Relaxation rate of a birth–death process with inflow

A count n = 0, 1, 2, … rises by one at rate b(n) = 16 (inflow) and falls by one at rate d(n) = 0.2n(n − 1)(n − 2) + 0.2n(n + 5) (three-body loss + recombination with an excess partner). Bound the generator's gap Δ, with no cut-off on n.

Bounds are rounded outwards (lower ones down, upper ones up), and the constant B in Hardy's inequality is rounded up. Percentages come from the printed bounds.

For any observable f, the differences f(n+1) − f(n) decay under a tridiagonal matrix whose row n is −d(n), a(n) = b(n) + d(n+1), −b(n+1). Constants drop out, so its lowest level is Δ. A positive trial vector with successive ratios v(n) gives Chen's Barta-type bound Δ ≥ inf κ(n), κ = a(n) − d(n)/v(n−1) − b(n+1)v(n).
With v = 1, κ = 0.6n² − 0.2n + 1.2, and runs 1.2, 1.6, 3.2, 6, 10, 15.2, …. Its least value is at n = 0, so Δ ≥ 6/5.

From π(n+1)/π(n) = b(n)/d(n+1), the equilibrium π runs 0.0011, 0.0153, 0.0872, 0.2324, 0.3099, 0.2254, 0.0969, 0.0264, 0.0048, …, with median 4. Hardy's inequality gives Δ ≥ 1/(4B), where B is the largest product of a tail's probability and the resistance Σ1/(πb) between it and the median. From the unrounded π, the largest on each side are 0.104 × 0.986 for n ≤ 2 and 0.354 × 0.202 for n ≥ 5. So Δ ≥ 1/(4 × 0.103) ≥ 2.42.

To force κ ≥ x, take p(n) = b(n+1)v(n) from the pivots p(n) = a(n) − x − b(n)d(n)/p(n−1):
n | b | d | a | p at x = 7.8, rounded down | at 7.9, up
0 | 16 | 0 | 17.2 | 9.4 | 9.3
1 | 16 | 1.2 | 18.8 | 8.95 | 8.84
2 | 16 | 2.8 | 22 | 9.19 | 9.04
3 | 16 | 6 | 28 | 9.75 | 9.49
4 | 16 | 12 | 38 | 10.5 | 9.87
5 | 16 | 22 | 53.2 | 11.8 | 9.64
6 | 16 | 37.2 | 74.8 | 16.5 | 5.16
7 | 16 | 58.8 | 104 | – | −86.2
As p(6) ≥ b(7), continue with v = 1. Then κ(7 + j) − 7.8 ≥ 0.6j² + 8.2j + 21.4 ≥ 0, so Δ ≥ 7.8. The pivot −86.2 shows that a finite block has a level at or below 7.9, so Δ ≤ 7.9.

The same two tests, with x optimized:
pivots kept | tail v | Δ ≥ | Δ ≤ | width over the best upper bound | seconds
1 | 1 | 1.19 | 17.3 | 205% | 0.03
3 | 1 | 2.91 | 11.4 | 108% | 0.03
4 | 1 | 4.88 | 9.78 | 62% | 0.04
6 | 1 | 7.58 | 8.15 | 7.3% | 0.03
7 | 1 | 7.813 | 7.920 | 1.4% | 0.04
9 | 1 | 7.85474 | 7.8562 | 0.019% | 0.04
10 | 1 | 7.85511 | 7.85522 | 0.0014% | 0.04

So 7.85511 ≤ Δ ≤ 7.85522, a width of 0.0014% of the upper bound. Hardy reaches 31% of that bound, and v = 1 reaches 15%. The test function n has ⟨b⟩/Var n ≈ 16.0/1.68, about 1.21 times that bound (uncertified).